Stretching zero-point energy of FHgBr

Consider the 2 bonds of FHgBr, leaving out all other motion: 1 is Hg–F (1.960 Å, a = 1.74 Å⁻¹); 2 is Hg–Br (2.392 Å, a = 1.43 Å⁻¹). With Δrᵢ a bond's extension and aᵢ its Morse parameter, let xᵢ = aᵢΔrᵢ ∈ ℝ, pᵢ = −i∂/∂xᵢ and yᵢ = 1 − exp(−xᵢ). Wilson's kinetic matrix and B3LYP/def2-TZVPP force constants, rounded and without couplings under 0.4%, give symmetric matrices g and f. In cm⁻¹, H = p·gp + y·fy, with

p·gp = 2.94p₁² + 0.607p₂² − 0.42p₁p₂,
y·fy = 28100y₁² + 27400y₂² − 930y₁y₂.

Bound its lowest eigenvalue E. All claims are about this model, not about experiment.

Bounds, including any figure marked "at least" or "at most", are rounded outwards (lower ones down, upper ones up); within lower bounds, ε and d·η/2 are rounded up, and the bonds' energies down. The percentages below come from the printed numbers.

Uncoupled, each bond would be a Morse oscillator with energy √(gᵢᵢfᵢᵢ) − gᵢᵢ/4, in all 286.6915 + 128.8126 = 415.5041. Since |2gᵢⱼpᵢpⱼ| ≤ ε(gᵢᵢpᵢ² + gⱼⱼpⱼ²) for ε = |gᵢⱼ|/√(gᵢᵢgⱼⱼ), and likewise for f, paying for the cross terms leaves the shares (0.842, 0.842) of the gᵢᵢ and (0.983, 0.983) of the fᵢᵢ. So E ≥ 260.87 + 117.2 = 378.07, and with one quantum in bond 2 the next level is at least 611.7.

Completing a square with any vector field F(x) gives p·gp ≥ div F − F·g⁻¹F. Take F = N(y − η) for a matrix N with diagonal d, so that div F = Σdᵢ(1 − yᵢ), and put η = f⁻¹d/2. What remains is a quadratic form, and

E ≥ tr N − d·η/2 whenever f − Nᵀg⁻¹N ⪰ 0.

For N = diag(269.8, 111.9) that matrix has the pivots 2710, 30.3, and E ≥ 381.7 − 0.78. The choice N = √(gf) makes the matrix vanish. Its trace is half the sum of the harmonic frequencies 253.5, 577.5, which before their rounding is at least 415.50525. It has d = (287.15, 128.35) and η = (0.00515, 0.00243), whose unrounded values give d·η/2 ≤ 0.89530. A rounded version that passes the test exactly is N = [287.15, −17.14; −14.88, 128.35], which gives 414.6047.

From above, take the product of exp(−bᵢ(1 − mᵢ)xᵢ + bᵢyᵢ), with b = (97.76, 212.5) and means ⟨y⟩ = m = (0.00515, 0.00244). Its energy is 207.303 (kinetic) + 207.292 (variances) + 0.897 (m·fm). Ritz's method multiplies it by polynomials in y. Each distance below is to the best opposite bound, 414.610908 or 414.610911, relative to the anharmonic correction 0.89530.

method | bound | distance | time
N diagonal | ≥ 380.92 | 3760% | 20 ms
N full (4 entries) | ≥ 414.60995 | 0.11% | 3 ms
degree 0 (1 function) | ≤ 415.50 | 99% | 10 ms
degree 2 (6 functions) | ≤ 414.6157 | 0.54% | 10 ms
degree 4 (15 functions) | ≤ 414.610943 | 0.0039% | 10 ms
degree 6 (28 functions) | ≤ 414.610911 | 0.00034% | 20 ms

Temple's inequality, with the variance 0.0003577 at degree 6 and the next level's bound 611.7, gives E ≥ 414.610908. That beats the full N. So 414.610908 ≤ E ≤ 414.610911 for FHgBr, and the uncoupled value is too high by at least 0.89.

Relative to the diagonal, bonds 1 and 2 are coupled by −0.157 in g and −0.017 in f, and their y's have correlation −0.065 in the Ritz state. Ignoring it costs at most 34 from below (N diagonal) and at most 0.89 from above (a product).

Gaps and ratios use the printed bounds unless stated. Intermediate decimals and uncertified values are each rounded from full precision. The final lower bound is from Temple's inequality. The rounded N that is printed proves less.